Borromean windows of AAABB and its parts, in Gaussian wells

Particles move in the three-dimensional continuum at zero total momentum, with H = Σkᵢpᵢ² + gΣxᵢⱼ v(rᵢⱼ), p = −i∇ and v(r) = −exp(−r²). Here k = ħ²/2m is 1/3 for A and 1 for B, and x is 0.25 for AA, 1 for AB and 0.75 for BB. Like particles are bosons. For AAA, AAB, ABB, AAAB, AABB and AAABB, numbered as written, bound the critical g above which H has negative spectrum. Which can be bound while none of their parts is?

Bounds are rounded outwards (lower ones down, upper ones up), which can only narrow a proved window. The table's ratios come from the printed bounds, and are also rounded outwards.

Counting nodes at zero energy shows that p² + gv first binds at g₀ ∈ [2.684, 2.6841]. So a pair binds at g₀(kᵢ + kⱼ)/x, which is in [7.157, 7.158] for AA, [3.578, 3.579] for AB and [7.157, 7.158] for BB.
If the kinetic energy T is at least Σaᵢⱼpᵢⱼ², with each pᵢⱼ conjugate to rᵢⱼ, then H ≥ 0 for g ≤ g₀ min(a/x). The naive shares (kᵢ + kⱼ)/(number of bodies − 1) drop each pair's overall motion, and Hall and Post's (kᵢ + kⱼ)(mᵢ + mⱼ)/Σm do not. Better still, take a simplex with squared edges Dᵢⱼ, put (Dⱼₗ − Dᵢₗ)/2Dᵢⱼ of each spectator's pₗ into pᵢⱼ, match T whenever pᵢ = −pⱼ and the rest vanish, and tune D until a is nearly proportional to x. Shares and their equations are exact rationals, used unrounded, and decimals of a/x are rounded down. In the other direction, a trial state has negative energy above g = ⟨T⟩/⟨−Σxv⟩.

AAA. For AA, the naive a/x = 4/3 gives 3.578, and Hall and Post's 16/9 gives 4.771. A Gaussian with ⟨r²⟩ ≈ 3.00 has ⟨T⟩ ≤ 1.001 and ⟨Σxv⟩ ≤ −0.1443, so its energy is negative from g = 6.937.

AAB. For AA and AB, the naive a/x = (4/3, 2/3) gives 1.789, and Hall and Post's (16/7, 16/21) gives 2.044. Edges D₁₂ = 12 and D₁₃ = 13 give p₁₂ = (p₁ − p₂)/2 and p₁₃ = (p₁ − p₃)/2 + (1/26)p₂. Matching needs
a₁₂ + (72/169) a₁₃ = 2/3
(1/4) a₁₂ + (218/169) a₁₃ = 4/3
so T = (37/150) p₁₂² + (1183/1200) (p₁₃² + p₂₃²). Now a/x ≥ (0.9866, 0.9858), and nothing binds up to 2.645. A Gaussian with ⟨r²⟩ ≈ (2.81, 3.03) has ⟨T⟩ ≤ 1.664 and ⟨Σxv⟩ ≤ −0.4328, so its energy is negative from g = 3.845.

ABB. For AB and BB, the naive a/x = (2/3, 4/3) gives 1.789, and Hall and Post's (16/15, 16/15) gives 2.862. Edges D₁₂ = 2 and D₂₃ = 3 give p₁₂ = (p₁ − p₂)/2 + (1/4)p₃ and p₂₃ = (p₂ − p₃)/2. Matching needs
(17/16) a₁₂ + (1/4) a₂₃ = 4/3
(9/8) a₁₂ + a₂₃ = 2
so T = (16/15) (p₁₂² + p₁₃²) + (4/5) p₂₃². Now a/x ≥ (16/15, 16/15), and nothing binds up to 2.862. A Gaussian with ⟨r²⟩ ≈ (2.79, 4.11) has ⟨T⟩ ≤ 2.161 and ⟨Σxv⟩ ≤ −0.5176, so its energy is negative from g = 4.176.

AAAB. For AA and AB, the naive a/x = (8/9, 4/9) gives 1.192, and Hall and Post's (8/5, 8/15) gives 1.431. Edges D₁₂ = 22 and D₁₄ = 23 give p₁₂ = (p₁ − p₂)/2 and p₁₄ = (p₁ − p₄)/2 + (1/46)(p₂ + p₃). Matching needs
(3/2) a₁₂ + 0.4575 a₁₄ ≈ 0.6667
(1/2) a₁₂ + 1.5444 a₁₄ ≈ 1.333
so T ≈ 0.2010 (p₁₂² + p₁₃² + p₂₃²) + 0.7982 (p₁₄² + p₂₄² + p₃₄²). Now a/x ≥ (0.8039, 0.7982), and nothing binds up to 2.142. A Gaussian with ⟨r²⟩ ≈ (2.91, 3.02) has ⟨T⟩ ≤ 2.249 and ⟨Σxv⟩ ≤ −0.7215, so its energy is negative from g = 3.118.

AABB. For AA, AB and BB, the naive a/x = (8/9, 4/9, 8/9) gives 1.192, and Hall and Post's (2, 2/3, 2/3) gives 1.789. Edges D₁₂ = 40, D₁₃ = 51 and D₃₄ = 69 give p₁₂ = (p₁ − p₂)/2, p₁₃ = (p₁ − p₃)/2 + (11/102)p₂ + (3/17)p₄ and p₃₄ = (p₃ − p₄)/2. Matching needs
a₁₂ + 0.6151 a₁₃ ≈ 0.6667
(1/4) a₁₂ + 1.4789 a₁₃ + (1/4) a₃₄ ≈ 1.333
1.8304 a₁₃ + a₃₄ ≈ 2
so T ≈ 0.1939 p₁₂² + 0.7685 (p₁₃² + p₁₄² + p₂₃² + p₂₄²) + 0.5932 p₃₄². Now a/x ≥ (0.7756, 0.7685, 0.7909), and nothing binds up to 2.062. A Gaussian with ⟨r²⟩ ≈ (2.36, 2.95, 3.95) has ⟨T⟩ ≤ 2.868 and ⟨Σxv⟩ ≤ −0.9517, so its energy is negative from g = 3.014.

AAABB. For AA, AB and BB, the naive a/x = (2/3, 1/3, 2/3) gives 0.894, and Hall and Post's (16/11, 16/33, 16/33) gives 1.301. Edges D₁₂ = 39, D₁₄ = 47 and D₄₅ = 60 give p₁₂ = (p₁ − p₂)/2, p₁₄ = (p₁ − p₄)/2 + (4/47)(p₂ + p₃) + (13/94)p₅ and p₄₅ = (p₄ − p₅)/2. Matching needs
(3/2) a₁₂ + 0.6885 a₁₄ ≈ 0.6667
(1/2) a₁₂ + 1.8212 a₁₄ + (1/4) a₄₅ ≈ 1.333
2.4445 a₁₄ + a₄₅ ≈ 2
so T ≈ 0.1584 (p₁₂² + p₁₃² + p₂₃²) + 0.6232 (p₁₄² + p₁₅² + p₂₄² + p₂₅² + p₃₄² + p₃₅²) + 0.4765 p₄₅². Now a/x ≥ (0.6334, 0.6232, 0.6352), and nothing binds up to 1.672. A Gaussian with ⟨r²⟩ ≈ (2.54, 3.01, 3.80) has ⟨T⟩ ≤ 3.500 and ⟨Σxv⟩ ≤ −1.433, so its energy is negative from g = 2.443.

Sums of correlated Gaussians (their number and time in brackets) give upper bounds. The last column is the critical g relative to the g at which one of the cluster's pairs first binds, so it is at most 1.
cluster | critical g ≥ | ≤, small basis | ≤, large basis | ratio
AAA | 4.771 | 5.687 (8, 0.2 s) | 5.682 (32, 2.4 s) | [0.666, 0.794]
AAB | 2.645 | 3.135 (8, 0.2 s) | 3.123 (32, 1.2 s) | [0.739, 0.873]
ABB | 2.862 | 3.354 (8, 0.1 s) | 3.336 (32, 0.9 s) | [0.799, 0.933]
AAAB | 2.142 | 2.696 (6, 0.2 s) | 2.683 (28, 4.1 s) | [0.598, 0.750]
AABB | 2.062 | 2.601 (10, 0.4 s) | 2.594 (48, 6.9 s) | [0.576, 0.725]
AAABB | 1.672 | 2.177 (6, 0.6 s) | 2.168 (28, 15 s) | [0.467, 0.606]
AAA is bound with no bound part for 5.682 < g ≤ 7.157. AAB is bound with no bound part for 3.123 < g ≤ 3.578. ABB is bound with no bound part for 3.336 < g ≤ 3.578. AAAB has negative spectrum before any pair does, but AAB is only excluded up to 2.645, so which of them binds first is undecided. AABB is bound with no bound part for 2.594 < g ≤ 2.645. AAABB has negative spectrum before any pair does, but AABB is only excluded up to 2.062, so which of them binds first is undecided.